Two-electron density-matrix bounds for ClBN, (7e, 6o)

The model geometry is linear, with these bond lengths in Å: B–N 1.31; B–Cl 1.68. H is the Coulomb Hamiltonian of 7 electrons in the 6 natural orbitals of a ²B₁ CASSCF/cc-pVDZ solution, with 11 inner orbitals (9 a₁, 1 b₁, 1 b₂) kept full. This finite model is defined by its integrals in double precision, and its lower bounds say nothing about the continuum.

Orbitals (C2v labels; main atomic weights):
1 (b₂), 2 (b₁): Cl 3pπ
3 (b₂): π(B–N); N 2p 66%, B 2p 32%
4 (b₁): π(B–N); N 2p 74%, B 2p 22%
5 (b₂): π*(B–N); B 2p 59%, N 2p 33%
6 (b₁): π*(B–N, B–Cl); B 2p 66%, N 2p 25%

The determinant Φ with occupations |222100⟩ and unpaired spins up lies at −538.6042 hartree. E is H's lowest doublet eigenvalue, in millihartree (mEh) from there, and −E will be called the correlation energy. How closely does each positivity condition bound E, and what does it forbid?

Energy bounds are rounded outwards (lower ones down, upper ones up). The gaps and percentages that follow come from the printed numbers, and are rounded down where marked ≥.

⟨H⟩ is linear in the one- and two-electron density matrices (the moments), so its minimum under conditions that every state obeys is a lower bound, here certified in interval arithmetic. The minimizing moments are called the optimum. With annihilators a, occupations n = a†a and their total N, ⟨B†B⟩ ≥ 0 for any linear combination B of monomials aa (D), a†a† (Q) or a†a (G). For aaa (T1) or a†aa (T2), the three-electron terms cancel in ⟨B†B + BB†⟩ ≥ 0. With S_z = S = 1/2, the sum rules are ⟨X(N↑ − 4)⟩ = ⟨X(N↓ − 3)⟩ = ⟨XS₊⟩ = 0 for X = 1 or a†a. They fix 6 ↑↑, 12 ↑↓ and 3 ↓↓ electron pairs, and 1, 6 and 3 hole pairs. The 498 distinct moments fill blocks of these sizes.
operators | A₁ | A₂ | B₁ | B₂
D, Q, ΔS_z = 0 | 18 | 18 | 0 | 0
D, Q, ΔS_z = ±1 | 6 | 9 | 0 | 0
G, ΔS_z = 0 | 36 | 36 | 0 | 0
G, ΔS_z = ±1 | 18 | 18 | 0 | 0
T1, ΔS_z = ±1/2 | 0 | 0 | 45 | 45
T1, ΔS_z = ±3/2 | 0 | 0 | 10 | 10
T2, ΔS_z = ±1/2 | 0 | 0 | 153 | 153
T2, ΔS_z = ±3/2 | 0 | 0 | 45 | 45

H couples Φ by V = 143 mEh to a function with occupations |220120⟩ that lies Δ = 823 above it, so those two alone reach about Δ/2 − √(V² + Δ²/4) = −24. Full CI (105 ²B₁ functions) gives a state Ψ with the leading weights |222100⟩ 0.959, |220120⟩ 0.021, |221011⟩ 0.015, |221110⟩ 0.0020, |112111⟩ 0.00047, |220021⟩ 0.00043 and occupations 1.999, 1.998, 1.939, 0.985, 0.061, 0.019. Another doublet lies only about 2.3 mEh higher, so an optimum may resemble a mixture of states more than Ψ. Ψ proves E ≤ −42.9214 and is numerically exact, so a lower bound's gap to that is its own slack. Among cheaper upper bounds, CISD (44 functions) gives −42.16, CISDT (86 functions) gives −42.861 and CISDTQ (104 functions) gives −42.9214, with excitations counted by orbital occupations.

In the ladder, Pauli caps each spin orbital at one electron. An eigenvalue is the least value of a condition's mean square over B with coefficients of norm 1, and the last column has those below −10⁻⁵ of the next two conditions, at each optimum.
conditions | E ≥ | gap | gap over −E | seconds | eigenvalues
D | −2836 | 2793.0786 | 6507% | 0.3 | Q −1.4, G −6.2
D+Pauli | −2835 | 2792.0786 | 6505% | 0.3 | Q −1.0, G −4.4
DQ | −167.5 | 124.5786 | 290% | 0.4 | G −0.42, T1 −0.23
DG | −51.17 | 8.2486 | 19% | 0.5 | Q −0.0091, T1 −0.015
DQG | −47.11 | 4.1886 | 9.8% | 0.6 | T1 −0.0096, T2 −0.016
DQG+T1 | −44.011 | 1.0896 | 2.5% | 1.1 | T2 −0.0015
DQG+T2 | −42.9569 | 0.0355 | 0.083% | 5.0 | T1 −0.00013
DQG+T1+T2 | −42.9504 | 0.0290 | 0.068% | 5.6 | –

D alone lets orbital 1 [Cl 3pπ] hold 2.40 electrons, and Pauli closes 0.04% of the D gap.

The D+Pauli optimum violates Q, for example on orbitals 1, 2 [Cl 3pπ]. For B = a†₁↑a†₂↑, B†B = (1−n₁↑)(1−n₂↑) = 1 − n₁↑ − n₂↑ + n₁↑n₂↑ has the rounded mean 0.000 in Ψ, but −0.919 in that optimum. In all, Q closes 96% of the D+Pauli gap. Imposing this inequality alone gives E ≥ −2499, or 13% of the gain from Q. All of Q on these 2 orbitals gives E ≥ −1528, or 49% of that gain.

The DQ optimum violates G, for example on orbitals 2 [Cl 3pπ], 3 [π(B–N)] and 5 [π*(B–N)]. Take B₁ = a†₂↓a₃↑ and B₂ = a†₂↓a₅↑.
rounded mean of | Ψ | DQ
B₁†B₁ = (1−n₂↓)n₃↑ = n₃↑ − n₂↓n₃↑ | 0.001 | 0.044
B₂†B₂ = (1−n₂↓)n₅↑ = n₅↑ − n₂↓n₅↑ | 0.000 | 0.034
B₁†B₂ = (1 − n₂↓)a†₃↑a₅↑ | 0.000 | −0.093
In the last column the cross term's size exceeds the Cauchy–Schwarz limit √(0.044×0.034) = 0.039. For B = B₁ + B₂, ⟨B†B⟩ = 0.044 + 0.034 − 2×0.093 = −0.108, against 0.001 in Ψ. In all, G closes 97% of the DQ gap. Imposing this 2×2 block alone gains next to nothing. All of G on these 3 orbitals gives E ≥ −166.8, or 0.6% of the gain from G.

The DG optimum violates Q, for example on orbitals 1, 2 [Cl 3pπ] and 3, 4 [π(B–N)]. Take B₁ = a†₃↓a†₄↓ and B₂ = a†₁↓a†₂↓.
rounded mean of | Ψ | DG
B₁†B₁ = (1−n₃↓)(1−n₄↓) = 1 − n₃↓ − n₄↓ + n₃↓n₄↓ | 0.032 | 0.023
B₂†B₂ = (1−n₁↓)(1−n₂↓) = 1 − n₁↓ − n₂↓ + n₁↓n₂↓ | 0.000 | 0.001
B₁†B₂ = a₄↓a₃↓a†₁↓a†₂↓ = a†₁↓a†₂↓a₄↓a₃↓ | 0.000 | −0.012
In the last column the cross term's size exceeds the Cauchy–Schwarz limit √(0.023×0.001) = 0.005. For B = B₁ + 2B₂, ⟨B†B⟩ = 0.023 + 4×0.001 − 4×0.012 = −0.021, against 0.032 in Ψ. In all, Q closes 49% of the DG gap. Imposing this 2×2 block alone gains next to nothing. All of Q on these 4 orbitals gives E ≥ −50.94, or 5.7% of the gain from Q.

The DQG optimum violates T1, for example on orbitals 2 [Cl 3pπ], 4 [π(B–N)] and 6 [π*(B–N, B–Cl)]. For B = a₆↓a₄↓a₂↓ (braces are anticommutators), {B†, B} = n₂↓n₄↓n₆↓ + (1−n₂↓)(1−n₄↓)(1−n₆↓) = 1 − n₂↓ − n₄↓ − n₆↓ + n₂↓n₄↓ + n₂↓n₆↓ + n₄↓n₆↓ has the rounded mean 0.000 in Ψ, but −0.004 in that optimum. In all, T1 closes 74% of the DQG gap. Imposing this inequality alone gives E ≥ −47.03, or 2.6% of the gain from T1. All of T1 on these 3 orbitals gives E ≥ −46.76, or 11% of that gain.

The DQG optimum violates T2, for example on orbitals 3, 4 [π(B–N)], 5 [π*(B–N)] and 6 [π*(B–N, B–Cl)]. Take B₁ = a†₃↑a₅↑a₄↓, B₂ = a†₄↑a₆↑a₄↓ and B₃ = a†₅↓a₄↓a₃↓.
rounded mean of | Ψ | DQG
{B₁†, B₁} = (1−n₃↑)n₄↓n₅↑ + n₃↑(1−n₄↓)(1−n₅↑) = n₃↑ − n₃↑n₄↓ − n₃↑n₅↑ + n₄↓n₅↑ | 0.969 | 0.604
{B₂†, B₂} = (1−n₄↑)n₄↓n₆↑ + n₄↑(1−n₄↓)(1−n₆↑) | 0.981 | 0.598
{B₃†, B₃} = n₃↓n₄↓(1−n₅↓) + (1−n₃↓)(1−n₄↓)n₅↓ | 0.031 | 0.015
{B₁†, B₂} = −[n₄↓ + (1−n₄↓)]a†₄↑a†₅↑a₆↑a₃↑ = −a†₄↑a†₅↑a₆↑a₃↑ | 0.014 | 0.017
{B₁†, B₃} = −[n₄↓ + (1−n₄↓)]a†₅↑a†₅↓a₃↓a₃↑ = −a†₅↑a†₅↓a₃↓a₃↑ | 0.141 | 0.096
{B₂†, B₃} = −[n₄↓ + (1−n₄↓)]a†₅↓a†₆↑a₄↑a₃↓ = −a†₅↓a†₆↑a₄↑a₃↓ | 0.094 | 0.073
For B = B₁ + B₂ − 6B₃, the last column gives ⟨B†B + BB†⟩ = 0.604 + 0.598 + 36×0.015 + 2×0.017 − 12×0.096 − 12×0.073 = −0.252, against 0.274 in Ψ. In all, T2 closes 99.2% of the DQG gap. Imposing this 3×3 block alone gives E ≥ −46.88, or 5.5% of the gain from T2. All of T2 on these 4 orbitals gives E ≥ −44.301, or 68% of that gain.

The DQG+T1 optimum violates T2, for example on orbitals 3, 4 [π(B–N)], 5 [π*(B–N)] and 6 [π*(B–N, B–Cl)]. Take B₁ = a†₅↓a₄↑a₃↑, B₂ = a†₃↓a₆↑a₅↑ and B₃ = a†₅↓a₆↑a₅↑, with {B₁†, B₂} = 0.
rounded mean of | Ψ | DQG+T1
{B₁†, B₁} = n₃↑n₄↑(1−n₅↓) + (1−n₃↑)(1−n₄↑)n₅↓ = n₅↓ + n₃↑n₄↑ − n₃↑n₅↓ − n₄↑n₅↓ | 0.96030 | 0.95866
{B₂†, B₂} = (1−n₃↓)n₅↑n₆↑ + n₃↓(1−n₅↑)(1−n₆↑) | 0.95950 | 0.88426
{B₃†, B₃} = n₅↑(1−n₅↓)n₆↑ + (1−n₅↑)n₅↓(1−n₆↑) | 0.00667 | 0.00634
{B₁†, B₃} = [(1−n₅↓) + n₅↓]a†₃↑a†₄↑a₆↑a₅↑ = a†₃↑a†₄↑a₆↑a₅↑ | −0.07456 | −0.07650
{B₂†, B₃} = −[n₅↑n₆↑ − (1−n₅↑)(1−n₆↑)]a†₅↓a₃↓ = (1 − n₅↑ − n₆↑)a†₅↓a₃↓ | −0.02168 | −0.01994
For B = 3B₁ + B₂ + 35B₃, the last column gives ⟨B†B + BB†⟩ = 9×0.95866 + 0.88426 + 1225×0.00634 − 210×0.07650 − 70×0.01994 = −0.18210, against 0.59775 in Ψ. In all, T2 closes 97% of the DQG+T1 gap. Imposing this 3×3 block alone gives E ≥ −44.004, or 0.7% of the gain from T2. All of T2 on these 4 orbitals gives E ≥ −43.860, or 14% of that gain.

The optima's moments, here and above, are uncertified. In this selection, n with no arrow counts both spins, and S is an orbital's spin.
rounded mean of | Ψ | DQG+T1+T2 | DQG+T1 | DQG | DQ
n₁ | 1.999 | 1.999 | 1.997 | 1.989 | 1.842
n₂ | 1.998 | 1.998 | 1.997 | 1.992 | 1.851
n₃ | 1.939 | 1.930 | 1.862 | 1.563 | 1.489
n₄ | 0.985 | 0.993 | 1.059 | 1.362 | 1.434
n₅ | 0.061 | 0.061 | 0.060 | 0.050 | 0.197
n₆ | 0.019 | 0.019 | 0.025 | 0.044 | 0.186
a†₅↑a†₅↓a₃↓a₃↑ | −0.141 | −0.140 | −0.133 | −0.096 | −0.219
a†₆↑a†₆↓a₂↓a₂↑ | −0.019 | −0.020 | −0.022 | −0.024 | −0.031
a†₆↑a†₆↓a₃↓a₃↑ | −0.014 | −0.014 | −0.015 | −0.009 | −0.003
S₃·S₅ | −0.011 | −0.011 | −0.010 | −0.005 | 0.001

So −42.9504 ≤ E ≤ −42.9214. CISD provably holds at least 42.16/47.11 ≥ 89.4% of the correlation energy by DQG, and 42.16/42.9504 ≥ 98.1% by DQG+T1+T2.